The S–F midpoint density in SF₂ from density matrices under an energy cap

SF₂ lies in the yz plane, with z pointing from S along the bisector of its two equal bonds. It has S–F = 1.62 Å and ∠FSF = 100°. Ĥ is the Coulomb Hamiltonian of 12 electrons (22 more are frozen) in 8 orbitals: 2b₁² 7a₁² 1a₂² 5b₂² 8a₁² 3b₁² of Hartree–Fock (RHF) in cc-pVDZ, and the 2 virtual combinations closest to the STO-3G space. Its rounded integrals define a finite-basis problem, not the continuum one. Energies are in mEh, with totals counted from E(RHF) = −596.333 Eh. The Fock levels are 2b₁ −734, 7a₁ −734, 1a₂ −693 (100% on F), 5b₂ −658 (100% on F), 8a₁ −595 (54% on F), 3b₁ −404 (84% on S), 6b₂ 224 (74% on S) and 9a₁ 247 (65% on S). Percentages are uncertified weights of orbitals on sets of like atoms and, below, of vectors in excitations i → a of the RHF determinant (only the largest are listed).

ψ is the lowest of 96 ¹A₁ states (in C₂v), and A is the S–F midpoint density, the density of all electrons halfway between those nuclei, averaged over the 2 such bonds (in a₀⁻³). Operators are projected on these states. Enclose ⟨A⟩ in ψ by semidefinite programs over the 319 elements of the one- and two-electron density matrices, given the electron number N, the spin S and an upper bound U on the energy. Bounds are rounded outwards. Widths are taken from the printed bounds; other table entries, intermediate steps and diagnostics use unrounded values.

The one-electron matrix of A has the rounded eigenvalues 0 (×6), 0.01622, 0.02154, and the frozen electrons add 0.16588. Filling the unrounded ones from either end with 6 pairs gives A₋ = 0.1658 ≤ A ≤ A₊ = 0.2415. Shell by shell, RHF gives 0.165880 (frozen electrons) + 2×0.001359 (7a₁) + 2×0.005007 (5b₂) + 2×0.008266 (8a₁) ≈ 0.19514. Every state has ⟨O†O⟩ ≥ 0 for O ~ aa (D), a†a† (Q) and a†a (G), and ⟨O†O + OO†⟩ ≥ 0 for aaa (T1) and a†aa (T2). For O ~ a†a that keep its spin and spatial symmetry, the eigenstate ψ also obeys 5 Brillouin equations ⟨[Ĥ, O]⟩ = 0 (B) and, being the lowest, stability, ⟨[O†, [Ĥ, O]]⟩ ≥ 0 (St). So ⟨A⟩ lies between the extremes of A over all density matrices that pass these tests and have ⟨Ĥ⟩ ≤ U; no gap is needed. With U = −19.97, from full CI, verified dual solutions give these intervals, whose widths are in units of 0.000483, the distance from RHF's 0.195144 to the uncertified true 0.194661:
conditions | largest block | seconds | energy ≥ | ⟨A⟩ | width
D and occupations ≤ 2 | 13 | 0.31 | −11649 | [0.1658, 0.2415] | 160
DQ | 13 | 0.54 | −50 | [0.1857, 0.2015] | 33
DQG | 18 | 1.2 | −21.5 | [0.1928, 0.1966] | 7.9
DQG + B | 18 | 1.1 | −21.5 | [0.19434, 0.19512] | 1.6
DQG + T1 + T2 | 132 | 30 | −19.997 | [0.19441, 0.19491] | 1.0
DQG + T1 + T2 + B | 132 | 32 | −19.997 | [0.194614, 0.194707] | 0.19

B removes 79% of the DQG width. It cannot raise the energy bound, since the relaxed set is closed under orbital rotations. T1 and T2 take the distance from that bound to U from 1.53 to 0.027, for which a square-root law predicts a width of 0.0038×√(0.027/1.53) ≈ 0.00050; it is 0.0005. Keeping occupations between 0 and 2, DQG + B gives [0.19431, 0.19527] without D, [0.1937, 0.1975] without Q and [0.1918, 0.1974] without G.

On states of this N and S, with the squares O†O sorted by O's spin, the DQG certificates read, with rounded multipliers, A − 0.1928 ⪰ 0.000637(U − Ĥ) + squares, whose mean in ψ includes 39% from singlet G, 26% from triplet Q and 21% from triplet G; and 0.1966 − A ⪰ 0.000642(U − Ĥ) + squares, whose mean in ψ includes 38% from singlet G, 21% from triplet Q and 21% from triplet G. DQG's extreme one-electron density matrices (uncertified) differ most in:
element | of A | at the minimum | in ψ | at the maximum
5b₂–6b₂ | 0.00749 | −0.072 | −0.020 | 0.029
8a₁–9a₁ | 0.00992 | −0.081 | −0.031 | 0.017
7a₁–9a₁ | 0.00402 | 0.019 | 0.031 | 0.051
8a₁ | 0.00827 | 1.976 | 1.981 | 1.981
The minimum has |⟨[Ĥ, O]⟩| = 60 for the rotation of 8a₁ into 9a₁, and a violated doublet T2 condition, led by a†(5b₂) a(5b₂) a(9a₁). The maximum has |⟨[Ĥ, O]⟩| = 60 for the rotation of 8a₁ into 9a₁, and a violated doublet T2 condition, led by a†(5b₂) a(5b₂) a(9a₁).

Looser caps give these intervals, beside the extremes over genuine states under the same cap:
cap U | all ¹A₁ states (uncertified) | DQG | DQG + B | DQG + B + St
none | – | [0.1658, 0.2415] | [0.1863, 0.2415] | [0.1886, 0.2415]
0 (RHF) | [0.1879, 0.2016] | [0.1876, 0.2019] | [0.1934, 0.1967] | [0.1934, 0.1967]
−19.6 (CISD) | [0.1937, 0.1956] | [0.1926, 0.1968] | [0.19430, 0.19517] | [0.19430, 0.19517]
−19.97 (full CI) | [0.19458, 0.19474] | [0.1928, 0.1966] | [0.19434, 0.19512] | [0.19434, 0.19512]

Under the RHF and CISD caps, DQG + B gives a narrower interval than perfect knowledge of which density matrices belong to states would. With no cap, B and St leave 70% of DQG's interval, and B alone 73%. The RHF value, 0.1951444, is first excluded by DQG + B, and DQG + T1 + T2 + B proves that correlation in this space lowers ⟨A⟩ by 0.000437 to 0.000531 a₀⁻³.